The saturation field of the Hubbard model of poly(2,5-pyrazinylene)

An infinite chain of C4H2N2 units is modelled by one π orbital on each of the sites A, C, D, F (carbon); B, E (imine nitrogen). Each cell's bonds, with the far end's cell offset in brackets, are of four types:
  α: A–B, D–E, with t = 2.4
  β: A–F, C–D, with t = 2.4
  γ: B–C, E–F, with t = 2.4
  δ: D–A(1), with t = 2.2
Coordination numbers are 3 for A and D, and 2 for B, C, E and F.

  H = −Σ_bonds t T_ij + Σ_sites [(U/2) q_i² + ε q_i],

with T_ij = Σ_σ (c†_iσ c_jσ + h.c.) and q_i = n_i − 1. Here U = 4; ε = 0 on A, C, D and F; ε = −1.2 on B and E. Energies are in eV. There is n = 1 electron per site. A field adds −ω times the total Sᶻ. What is the least ω = ω_c at which the state with all spins up is a ground state?

Bounds are rounded outwards (lower ones down, upper ones up), and Lanczos's values of Δ up. Percentages come from the printed bounds.

A lower bound on ω_c. The polarized state cannot hop, and is an eigenstate of H with energy 0 per site. If one flipped spin changes H by Δ, a dilute gas of them wins for ω < −Δ. Apply 2 S⁻_A − S⁻_B + S⁻_C − 2 S⁻_D + S⁻_E − S⁻_F, summed over the cells R with phase exp(ikR) at k = 0. Lanczos's recursion from this state has the diagonal elements 0, 4, ≈3.9937, ≈4.0205, ≈3.9034 and squared couplings 4136/75, 121496/3525, ≈44.100, ≈20.639. Numbers marked ≈ are rounded from exact fractions, which the later steps use. Two vectors give Δ = 2 − √(4 + 4136/75) ≤ −5.6906, and further ones −7.0055, −7.6280 and −7.7728.
A larger basis has every configuration, up to translation, that H reaches in a few steps from a flip within one site. With 154 of them, the lowest Δ is about −7.921 at k = 0, −7.899 at π/6, −7.834 at π/3, −7.726 at π/2, −7.576 at 2π/3, −7.387 at 5π/6 and −7.195 at π. At k = 0 the proved bounds are:
steps | configurations | ω_c is at least
1 | 20 | 5.7227
2 | 40 | 7.0292
3 | 62 | 7.6559
4 | 82 | 7.7981
6 | 116 | 7.8964
9 | 172 | 7.9258
12 | 226 | 7.9303
The flip can also fall apart. A hole at k = 0 changes H by at most −3.4201, and a distant down electron at k = 0 by at most −4.0433, so ω_c ≥ 7.4634, which is no better.

An upper bound. Spread the terms of one cell of H − ωSᶻ − μ Σ q_i over equivalent places in a cluster operator h, or in several (I, II, …). The whole is then a positive sum of symmetric copies of these, so if all spins up is lowest in each, it is an exact ground state. The table has the least ω for which this was proved, with each type of term's total shared equally and with the shares optimized. In equal sharing, each of several clusters counts once for every symmetric copy that it has per cell. The equivalent sites are A ~ D, B ~ E and C ~ F. Sites are named by position, so B1 is site B of cell 1.
row | sites | bonds | equal weights | optimized | excess over 7.9303 | seconds
(a) | A0 B0; A0 F0; B0 C0; D0 A1 | 1α; 1β; 1γ; 1δ | 11.351 | 9.445 | 19% | 0.3
(b) | A0 B0 F0; A0 B0 C0; C0 D0 A1 | 1α 1β; 1α 1γ; 1β 1δ | 11.317 | 8.940 | 13% | 1
(c) | A0 B0 C0; C0 D0 A1 | 1α 1γ; 1β 1δ | 11.336 | 8.940 | 13% | 0.4
(d) | A0 B0 C0 F0; C0 D0 E0 A1 | 1α 1β 1γ; 1α 1β 1δ | 11.265 | 8.714 | 9.9% | 0.8
(e) | A0 B0 C0 D0; C0 D0 E0 A1 | 1α 1β 1γ; 1α 1β 1δ | 10.737 | 8.658 | 9.2% | 0.9
(f) | B0 C0 D0 E0 A1 | 1α 1β 1γ 1δ | 10.743 | 8.544 | 7.7% | 0.5
(g) | B0 C0 D0 E0 F0 A1 | 1α 1β 2γ 1δ | 12.493 | 8.432 | 6.3% | 1
(h) | A0 B0 C0 D0 E0 F0 A1 | 2α 2β 2γ 1δ | 9.123 | 8.297 | 4.6% | 5

Row (a), with sites numbered from 1 as listed, has bonds α 12 in I, β 12 in II, γ 12 in III and δ 12 in IV. At ω = 9.45 and μ = −0.577, take
  h on I = −4.8 T_12 + 0.336 q_1² + 3.899 q_2² − 0.959 q_2 − 0.517 q_1 − 6.407 Sᶻ_1 − 9.386 Sᶻ_2.
  h on II = −4.8 T_12 + 0.34 q_1² + 3.894 q_2² + 0.519 q_1 + 0.961 q_2 − 6.406 Sᶻ_1 − 9.386 Sᶻ_2.
  h on III = −4.8 T_12 + 0.101 q_1² + 0.106 q_2² − 0.287 q_1 + 0.193 q_2 − 9.514 Sᶻ_1 − 9.514 Sᶻ_2.
  h on IV = −2.2 T_12 + 3.324(q_1² + q_2²)/2 + 1.152(q_1 + q_2)/2 − 6.087(Sᶻ_1 + Sᶻ_2)/2.
All spins up has −7.8965, −7.896, −9.514 and −3.0435. With Sᶻ lower by ½, 1, 3/2, … the lowest levels exceed that by about 0.003, 0.005, 8.36, 15.79 on I; 0.002, 0.004, 8.35, 15.79 on II; 0.007, 0.005, 9.52, 19.03 on III; 0.41, 0.002, 3.45, 6.09 on IV. So ω_c ≤ 9.45. The table's 9.445 has a separate certificate, not shown, with less rounded coefficients.

Row (c) has bonds α 12, γ 23 in I and β 12, δ 23 in II. At ω = 8.94 and μ = −0.57, take
  h on I = −4.8 T_12 − 4.8 T_23 − 0.12 q_1² + 4 q_2² + 1.714 q_3² − 1.26 q_2 − 0.023 q_1 + 0.276 q_3 − 6.409 Sᶻ_1 − 17.88 Sᶻ_2 − 8.028 Sᶻ_3.
  h on II = −4.8 T_12 − 2.2 T_23 + 3.799 q_2² + 0.321 q_3² + 2.286 q_1² + 0.6 q_2 + 0.563 q_3 + 0.864 q_1 − 8.426 Sᶻ_2 − 3.045 Sᶻ_3 − 9.852 Sᶻ_1.
All spins up has −16.1585 and −10.6615. The levels exceed that by about 0.08, 0.0002, 3.91, 7.05, 20.84, 32.32 on I; 0.0006, 0.00006, 2.07, 4.61, 13.77, 21.32 on II. So ω_c ≤ 8.94.

Row (f) has bonds α 34, β 23, γ 12, δ 35. At ω = 8.55 and μ = 0.088, take
  h = −4.8 T_34 − 4.8 T_23 − 4.8 T_12 − 2.2 T_35 + 3.882 q_3² + 0.118 q_5² + 1.143 q_1² + 2.857 q_4² + 4 q_2² − 1.02 q_1 − 1.556 q_4 + 0.264 q_3 − 0.44 q_5 − 0.176 q_2 − 13.812 Sᶻ_3 − 3.288 Sᶻ_5 − 7.475 Sᶻ_1 − 9.625 Sᶻ_4 − 17.1 Sᶻ_2.
All spins up has −25.65. The levels exceed that by about 0.004, 0.008, 1.23, 3.13, 5.85, 8.85, 17.37, 25.21, 39.61, 51.30. So ω_c ≤ 8.55. The table's 8.544 has a separate certificate.

Row (g) has bonds α 34, β 23, γ 12 45, δ 36. At ω = 8.44 and μ = −0.03, take
  h = −4.8 T_34 − 4.8 T_23 − 2.428 T_12 − 2.372 T_45 − 2.2 T_36 + 3.541 q_3² + 0.459 q_6² + 0.355 q_1² + 3.645 q_4² + 3.653 q_2² + 0.347 q_5² − 0.603 q_1 − 1.737 q_4 + 0.318 q_3 − 0.258 q_6 + 0.043 q_2 + 0.017 q_5 − 13.658 Sᶻ_3 − 3.222 Sᶻ_6 − 3.58 Sᶻ_1 − 13.3 Sᶻ_4 − 13.355 Sᶻ_2 − 3.525 Sᶻ_5.
All spins up has −25.32. The levels exceed that by about 0.10, 0.008, 0.90, 2.17, 3.31, 4.75, 8.40, 11.76, 19.87, 26.48, 39.78, 50.64. So ω_c ≤ 8.44. The table's 8.432 has a separate certificate.

Row (h) is best, and equal weights reach only 9.123. Result: 7.9303 ≤ ω_c ≤ 8.297 eV. So no larger complex can lie more than 0.3667 per flip below the best of the trial states. The upper bound comes from row (h), by a separate certificate that is not shown.